A moment hierarchy for Ni₁₂ as a hexagonal antiprism

All 12 sites are Ni²⁺ (s = 1). H = Σ J Sᵢ·Sⱼ over 24 bonds (model values, cm⁻¹):
J = 8 on 1–7, 1–8, 2–8, 2–9, 3–9, 3–10, 4–10, 4–11, 5–11, 5–12, 6–7, 6–12
J = −4 on 1–2, 1–6, 2–3, 3–4, 4–5, 5–6, 7–8, 7–12, 8–9, 9–10, 10–11, 11–12
It has 531,441 states and 24 site symmetries. Enclose its ground-state energy E₀.

Bounds are rounded outwards (lower ones down, upper ones up). Gaps and percentages come from the printed bounds.

Luttinger–Tisza. The matrix J has det(x − J) = (x + 24)(x + 4)²(x − 8)³(x − 12)²(x² + 8x − 176)². Its lowest eigenvalue is −24, so J + μ ⪰ 0 for μ = 24. Then H + ½Σ μSᵢ² is a sum of squares, and E₀ ≥ −½Σ μ s(s+1) = −½(12×24×2) ≥ −288.00. With s² instead, unentangled states have ⟨H⟩ ≥ −144.00.

Or split H into solvable pieces and their symmetry images, and add up the minima. S(A) sums the spins on the sites A:
  4 S₁·S(7,8) ≥ −4×1×(2 + 1) = −12 [12 images]
  −4 S₁·S₂ ≥ −4×1×1 = −4 [12 images]
Pairs in several pieces get their full J: 2×4 = 8 on 1–7 (and pairs equivalent by symmetry). So E₀ ≥ −12×12 − 12×4 = −192. Luttinger–Tisza's optimum would make 4 S₁·S(7,8) ≈ −16.0, below its minimum.

From above, couple spins of sizes a and b to c (a ⊗ b → c), step by step. In a coupled state Sᵢ acts as gᵢS(A) (projection theorem), with g = 1 at first. Joining A to B adds the energy K times the product S(A)·S(B), where K = Σ J gᵢgⱼ over the bonds between them:
  Align S(1…6) to 6: g = 1/6, inner bonds −6×4×1 = −24.
  Align S(7…12) to 6: g = 1/6, inner bonds −6×4×1 = −24.
  S(1…6) with S(7…12), 6 ⊗ 6 → 0: product (0 − 42 − 42)/2 = −42, K = 12×8×(1/6)×(1/6) = 8/3, energy −112.
So E₀ ≤ −2×24 − 112 = −160, with S = 0.

Matrix-product states of spin 0 keeping 10, 30 and 100 multiplets (0.8 s) certify E₀ ≤ −175.95, −176.01 and −176.01. From below, minimize ⟨H⟩ over moments that obey ⟨O†O⟩ ≥ 0 for O in a growing span of operators, and two commutator conditions that any ground state meets. Quadratics are Sᵢ·Sⱼ, Sᵢ×Sⱼ and the symmetric traceless tensors SᵢᵃSⱼᵇ (also with i = j). Gaps are relative to the best trial energy, −176.01:
  the identity and the 12 spins, which is Luttinger–Tisza with the best μ (6 moments, <0.1 s): E₀ ≥ −288.00, gap 64%
  + quadratics on the 24 bonds (64 moments, 0.1 s): E₀ ≥ −179.66, gap 2.1%
  + quadratics on 48 pairs within distance 2 (121 moments, 0.1 s): E₀ ≥ −178.06, gap 1.2%
  + quadratics on all 66 pairs (126 moments, 0.1 s): E₀ ≥ −177.61, gap 0.91%
  + ⟨[H, Sᵢ·Sⱼ×Sₖ]⟩ = 0 (126 moments, 0.1 s): E₀ ≥ −177.42, gap 0.80%
  + ⟨[O†, [H, O]]⟩ ≥ 0 (126 moments, 0.6 s): E₀ ≥ −177.01, gap 0.57%
  + Sᵢ(Sⱼ·Sₖ) and Sᵢ·Sⱼ×Sₖ on connected sites (779 moments, 2 s): E₀ ≥ −176.20, gap 0.11%
So −14.684 ≤ E₀/12 ≤ −14.667. Entanglement gains at least −144 + 176.01 = 32.01 cm⁻¹, and the enclosure's width, 0.19, is 0.59% of that.

The quadratics gain 110.39 in reaching −177.61. That bound falls to −183.68 (5% of the gain lost) without Sᵢ·Sⱼ, falls to −216.56 (35% of the gain lost) without Sᵢ×Sⱼ and falls to −177.70 (under 1% of the gain lost) without the tensors.

Uncertified mean ⟨Sᵢ·Sⱼ⟩ in the last relaxation (trial state in brackets):
  distance 1: 0.901 (0.904) on 12 pairs like 1–2, −1.385 (−1.381) on 12 pairs like 1–7
  distance 2: 0.761 (0.768) on 12 pairs like 1–3, −0.884 (−0.890) on 12 pairs like 1–9
  distance 3: 0.717 (0.726) on 6 pairs like 1–4, −0.752 (−0.763) on 12 pairs like 1–10
The pieces' gap of 9.1% arises as the trial state's unrounded correlations give 4 S₁·S(7,8) ≈ −11.05 against −12 and −4 S₁·S₂ ≈ −3.62 against −4.

With ⟨H⟩ at most the trial energy, quadratics and commutators certify that in any ground state ⟨Sᵢ·Sⱼ⟩, averaged over the 12 pairs like 1–2, is in [0.868, 0.922], out of [−2, 1]. Likewise S(S+1) ≤ 0.8, so the total spin is 0. As no loop is frustrated, Lieb–Mattis agrees.